Weighted clusters for the spin-1/2 ring-exchange model on a five-coordinated tetragonal net, J = (1, 1, 1), K = 0.5

Spins 1/2 sit on an infinite five-coordinated tetragonal net. Its 3D cell has eight sites (A1 to A8), and A4(1,0,1) is A4 shifted by (1,0,1) cells. Each cell's 20 bonds form three symmetry classes:
class 1, J₁ = 1: A1–A4(1,0,1), A2–A6(0,0,−1), A3–A7(0,0,1), A5–A8(1,0,−1) (making dimers)
class 2, J₂ = 1: A1–A3, A1–A6(0,1,0), A2–A4(1,0,0), A2–A5, A3–A8(0,1,0), A4–A7, A5–A7(1,0,0), A6–A8 (making squares)
class 3, J₃ = 1: A1–A2, A1–A7, A2–A8, A3–A4, A3–A5(−1,1,0), A4–A6(−1,1,0), A5–A6, A7–A8 (making squares)
H = Σ J Sᵢ·Sⱼ + K Σ R counts each bond once, with K = 0.5 and ħ = 1. Each cell has a term R on the rings A1–A3–A8(0,1,0)–A6(0,1,0) and A2–A4(1,0,0)–A7(1,0,0)–A5. It is the cyclic permutation of the four spins plus its inverse. Bound the ground-state energy per site, e.

Bounds are rounded outwards (lower ones down, upper ones up). Unless stated otherwise, gaps and percentages come from the printed numbers.

Let c₁, c₂, c₃ be the means of ⟨S·S⟩ over each class and r that of ⟨R⟩ over the rings. Then e = 0.5 c₁ + c₂ + c₃ + 0.125 r. One bond has S·S = −3/4, 1/4 at total spin 0, 1, with levels −0.75, 0.25. R lies between −2 and 2. Term by term, e ≥ −(5/2) × 0.75 − (1/4) × 1 = −2.1250.

Any state bounds e from above. These repeat a unit along the given cell vectors, perhaps with commuting or disjoint gates on top, so that interval arithmetic can evaluate them on the infinite lattice.
optimized unit | repeated by | e ≤
16 unentangled spins | (1,0,0) (0,1,0) (0,0,2) | −0.625 + 10⁻⁶
one 16-site cluster | (1,0,0) (0,1,0) (0,0,2) | −0.7203
one 16-site cluster joined by four 4-site gates | (1,0,0) (0,1,0) (0,0,2) | −0.7630

For Anderson's cluster bound, spread one cell's total couplings, 4 for c₁, 8 for c₂, 8 for c₃ and 1 for r, over the matching terms in a cluster, to make an operator W. Averaged over its symmetry copies, ⟨W⟩ = 8e in the ground state, so e ≥ λ/8 for its lowest eigenvalue λ. The weights can be tuned, and other terms added with weights that cancel over equivalent places, since neither changes that average. These are four of 34 clusters tried with tuned weights, each the best trade-off of bound and simplicity in its size range, except III, picked as a weaker contrast:
I, a class-2 bond with six of its eight neighbours: A1, A3, A6(0,1,0), A8(0,1,0), A7, A7(0,0,1), A2, A4(1,0,1)
II, a class-2 bond with seven of its eight neighbours and one further site: A1, A3, A6(0,1,0), A8(0,1,0), A7, A4, A7(0,0,1), A2, A5(−1,1,0), A4(1,0,0)
III, a class-2 square with four of its twelve neighbours and four further sites: A1, A3, A8(0,1,0), A6(0,1,0), A7, A2(0,1,0), A4(1,0,0), A5(−1,1,0), A1(0,0,−1), A3(0,0,−1), A6(0,1,−1), A8(0,1,−1)
IV, A1 with its five neighbours and seven further sites: A1, A3, A6(0,1,0), A7, A2, A4(1,0,1), A4(1,0,0), A8, A8(0,1,0), A4, A7(0,0,1), A2(0,0,1), A5(−1,1,0)

The table has certified lower bounds on e, with the number of free weights in brackets. The gap is from a row's best bound to the best trial state's energy, relative to 0.7943, that state's depth below the infinite-temperature energy 0.03125.
cluster | sites | bonds by class | equal weights | tuned weights | added pair terms | added four-site terms | gap | seconds
I | 8 | 2+4+2 | −1.0550 | −0.9186 (5) | −0.9186 (9) | −0.9186 (22) | 20% | 0.2
II | 10 | 1+6+5 | −1.0559 | −0.9153 (9) | −0.9021 (21) | not run | 18% | 0.7
III | 12 | 4+8+4 | −1.0774 | −1.0418 (2) | −1.0418 (3) | −1.0417 (5) | 35% | 0.4
IV | 13 | 2+7+7 | −1.0174 | −0.9070 (13) | −0.8760 (44) | not run | 14% | 12
On IV, tuned weights close 43% of the gap from −1.0174 and added pair terms 12%. The 10 sites of II beat the 12 of III by 0.1396.

Number the sites of IV from 1 to 13. Each row's terms share its weight evenly.
for | terms | equal weight | mean in a ground state of that W | tuned weight
c₁ | 1–6 | 2 | −0.409 | 2.3
c₁ | 2–11 | 2 | −0.515 | 1.7
c₂ | 1–2 | 8/7 | −0.118 | 3.4
c₂ | 1–3 | 8/7 | −0.230 | 2.1
c₂ | 2–9 | 8/7 | −0.207 | 1.6
c₂ | 3–9 | 8/7 | −0.447 | 0.6
c₂ | 4–10 | 8/7 | −0.469 | 0
c₂ | 5–7 | 8/7 | −0.436 | 0.1
c₂ | 6–12 | 8/7 | −0.510 | 0.2
c₃ | 1–4 | 8/7 | −0.237 | 2.1
c₃ | 1–5 | 8/7 | −0.252 | 2.1
c₃ | 2–10 | 8/7 | −0.207 | 1.6
c₃ | 2–13 | 8/7 | −0.267 | 1.6
c₃ | 3–7 | 8/7 | −0.333 | 0.3
c₃ | 4–8 | 8/7 | −0.412 | 0.1
c₃ | 5–8 | 8/7 | −0.423 | 0.2
r | 1–2–9–3 | 1 | −1.093 | 1
Equal weights let c₂ be −0.510 on 6–12 but −0.118 on the equivalent 1–2. Tuning gives these two terms the weights 0.20 and 3.4, and both means become −0.283 in a mixture of the tuned W's lowest states. For total Sᶻ = 1/2, 3/2, 5/2, 7/2, 9/2, W's lowest levels are −7.2583, −7.2583, −7.0020, −6.6252, −5.8620, and no other sector goes below the least of them. With these rounded weights, interval Cholesky factorization proves W ≥ −7.2584, so e ≥ −0.9073. The table's −0.9070 comes from a separate certificate, with the weights tuned to seven decimals.

That optimum still tells apart operators that the lattice makes equivalent. Added terms equalize the sets (a), (b) and (c) in turn, each the best of up to four tried, using eight of the 31 further free weights.
set | added terms | mean just before its turn | weight
(a) | S·S on 2–7 | −0.172 | 0.83
(a) | S·S on 3–13 | −0.296 | −0.419
(a) | S·S on 4–9 | −0.319 | −0.411
(b) | S·S on 2–8 | −0.150 | 0.798
(b) | S·S on 4–7 | −0.302 | −0.154
(b) | S·S on 4–13 | −0.313 | −0.437
(b) | S·S on 6–11 | −0.247 | −0.207
(c) | S·S on 1–13 | 0.171 | −0.708
(c) | S·S on 3–4 | 0.181 | −0.15
(c) | S·S on 7–9 | 0.197 | 0.343
(c) | S·S on 8–10 | 0.235 | 0.515
The 17 earlier weights are now 1.382, 2.618, 3.437, 1.528, 2.243, 0.561, 0.045, 0.14, 0.046, 1.493, 1.401, 2.346, 2.509, 0.139, −0.013, 0.125, 1. With this rounding, W ≥ −7.1236, so e ≥ −0.8905, a gain of 0.0168. With unrounded weights, the three steps bring 43.2%, 34.3% and 22.5% of the gain. The table's −0.8760 comes from a separate certificate, with all 44 free weights tuned to seven decimals.

The best lower bound is the table's entry for IV with added pair terms, whose certificate isn't printed. So −0.8760 ≤ e ≤ −0.7630, which is 0.1380 to 0.2510 below the unentangled state's −0.625. Diagonalizing 16 sites with periods (1,0,0) (0,1,0) (0,0,2) gives an uncertified −0.8705.
uncertified mean | optimum of cluster IV | best trial state | difference × coefficient in e
c₁ | −0.3518 | −0.2197 | 0.0661
c₂ | −0.2835 | −0.2863 | −0.0028
c₃ | −0.3180 | −0.3271 | −0.0091
r | −0.7887 | −0.3185 | 0.0588
The last column adds up to 0.1130, which is cluster IV's gap.

Retuning cluster IV, without added terms, at other values of K gives these bounds, beside its uncertified means:
K | e ≥ | c₁ | c₂ | c₃ | r
−0.1 | −0.8696 | −0.35 | −0.35 | −0.33 | 0.44
0.1 | −0.8592 | −0.37 | −0.32 | −0.35 | −0.03
0.3 | −0.8723 | −0.37 | −0.30 | −0.35 | −0.49
0.7 | −0.9587 | −0.33 | −0.27 | −0.32 | −1.17
0.9 | −1.0229 | −0.31 | −0.26 | −0.29 | −1.39
1.3 | −1.1777 | −0.27 | −0.25 | −0.24 | −1.69
Used as a trial state at another K, the original ground state has energy e + (0.25 r)(K − 0.5), which can't be below that row's bound. Since e ≤ −0.7630, K = −0.1 gives r ≤ (−0.8696 + 0.7630)/(−0.15) ≤ 0.711.